The order of the levels of a linear potential with an exponential centre

In the continuum in three dimensions, H = −∇² + V(r) (ħ = 1, mass ½), with V(r) = r + 8e^(−3r). A level's label starts with its number of radial nodes plus one. In what order do the lowest levels come, and how short a proof does each step have?

Bounds are rounded outwards (lower ones down, upper ones up), and each staircase's heights away from the curve that it bounds, sometimes with an extra margin. Gaps between levels come from the printed numbers.

At a fixed energy ε, the reduced radial function obeys w″ = Qw, with Q = ℓ(ℓ + 1)/r² + (V − ε). By Sturm's theorem its zeros count the sector's levels below ε, and raising Q can only remove zeros. So a staircase above Q can prove that one level is below ε, and a staircase below Q that the next is above. The table lists consecutive levels from a validated integration, with the running number of states, not counting spin. It then gives the uncertified kinetic energy, the gap to the next level, between the middles of their intervals and relative to the lower one's kinetic energy, a separating ε, and the fewest steps found for the two staircases, with at most 60 each and round radii.

level | E between | states | ⟨T⟩ | gap | ε | steps
1s | 2.6010 and 2.6011 | 1 | 0.624 | 131% | 3 | 7 + 3
1p | 3.421 and 3.422 | 4 | 1.06 | 79% | 4 | 6 + 5
1d | 4.2631 and 4.2632 | 9 | 1.39 | 1.7% | – | none found
2s | 4.2867 and 4.2868 | 10 | 1.25 | 53% | 4.6 | 11 + 8
2p | 4.947 and 4.948 | 13 | 1.57 | 6.8% | 5.02 | 57 + 47
1f | 5.054 and 5.055 | 20 | 1.68 | 35% | 5.4 | 8 + 12
2d | 5.6499 and 5.6500 | 25 | 1.85 | 2.0% | – | none found
3s | 5.6867 and 5.6868 | 26 | 1.75 | 6.2% | – | none found
1g | 5.795 and 5.796 | 35 | 1.93 | – | – | –

Three of these pairs of staircases are written out below. On a step of height ±k², let a be k times its length. Then y = w′/w becomes k(y + k tanh a)/(k + y tanh a) for +k², and k(y − k tan a)/(k + y tan a) for −k². w starts at zero, and the last step adds a zero if it's entered with y < −k. A wall is an infinitely high step, which starts w at zero or ends the count. Each row gives the radius where a step ends, its height (proved in interval arithmetic), a, the new y and the zeros so far. The proof itself uses unrounded a and y.

For 1p < 4, Q = 2/r² − 4 + r + 8e^(−3r), and a staircase above Q must give at least one zero:
r | height | a | y | zeros
0.63 | wall | – | ∞ | 0
1.15 | 2.88 | 0.8825 | 2.398 | 0
2.65 | −1.06 | 1.544 | −0.4101 | 0
3.4 | −0.42 | 0.4861 | −1.130 | 0
4.8 | 0.89 | 1.321 | 8.039 | 1
∞ | wall | – | – | 1

For 1d > 4, Q = 6/r² − 4 + r + 8e^(−3r), and a staircase below Q must give no zeros:
r | height | a | y | zeros
1.25 | 1.278 | 1.413 | 1.273 | 0
3.1 | −0.558 | 1.382 | −0.2658 | 0
3.7 | −0.275 | 0.3146 | −0.5227 | 0
4.6 | 0.138 | 0.3343 | −0.7374 | 0
∞ | 0.883 | – | k ≈ 0.9397 | 0

For 2s < 4.6, Q = −4.6 + r + 8e^(−3r), and a staircase above Q must give at least two zeros:
r | height | a | y | zeros
0.37 | 3.41 | 0.6832 | 3.111 | 0
0.69 | −1.59 | 0.4035 | 1.253 | 0
1.65 | −2.89 | 1.632 | −2.630 | 0
2.85 | −1.74 | 1.583 | 0.6418 | 1
3.2 | −1.39 | 0.4126 | 0.1015 | 1
3.6 | −0.99 | 0.3980 | −0.3038 | 1
4 | −0.59 | 0.3072 | −0.6261 | 1
4.4 | −0.19 | 0.1744 | −0.9409 | 1
5 | 0.41 | 0.3842 | −1.530 | 1
6.6 | 2.01 | 2.268 | 2.529 | 2
∞ | wall | – | – | 2

For 2p > 4.6, Q = 2/r² − 4.6 + r + 8e^(−3r), and a staircase below Q must give at most one zero:
r | height | a | y | zeros
0.61 | 2.66 | 0.9949 | 2.148 | 0
0.97 | −1.07 | 0.3724 | 0.9628 | 0
2.95 | −2.16 | 2.910 | 1.549 | 1
3.5 | −1.42 | 0.6554 | 0.3164 | 1
4 | −0.94 | 0.4848 | −0.1657 | 1
4.5 | −0.48 | 0.3464 | −0.4551 | 1
5.3 | −0.01 | 0.08000 | −0.7292 | 1
∞ | 0.77 | – | k ≈ 0.8775 | 1

For 1f < 5.4, Q = 12/r² − 5.4 + r + 8e^(−3r), and a staircase above Q must give at least one zero:
r | height | a | y | zeros
1.25 | wall | – | ∞ | 0
1.85 | 3.72 | 1.157 | 2.352 | 0
2.3 | −0.01 | 0.04500 | 1.140 | 0
3.7 | −0.82 | 1.268 | −0.3494 | 0
4.3 | −0.45 | 0.4025 | −0.8159 | 0
5 | 0.09 | 0.2100 | −1.725 | 0
7 | 1.85 | 2.720 | 1.464 | 1
∞ | wall | – | – | 1

For 2d > 5.4, Q = 6/r² − 5.4 + r + 8e^(−3r), and a staircase below Q must give at most one zero:
r | height | a | y | zeros
0.8 | 5.5 | 1.876 | 2.458 | 0
1.1 | 0.95 | 0.2924 | 1.593 | 0
1.35 | −0.62 | 0.1969 | 1.023 | 0
1.65 | −1.49 | 0.3662 | 0.4200 | 0
3.5 | −1.96 | 2.590 | 1.571 | 1
3.9 | −1.42 | 0.4767 | 0.5688 | 1
4.3 | −1.11 | 0.4214 | 0.07770 | 1
4.7 | −0.78 | 0.3533 | −0.2402 | 1
5.2 | −0.43 | 0.3279 | −0.5291 | 1
5.9 | 0.02 | 0.09899 | −0.8167 | 1
9.6 | 0.67 | 3.029 | −0.2878 | 1
∞ | 4.26 | – | k ≈ 2.064 | 1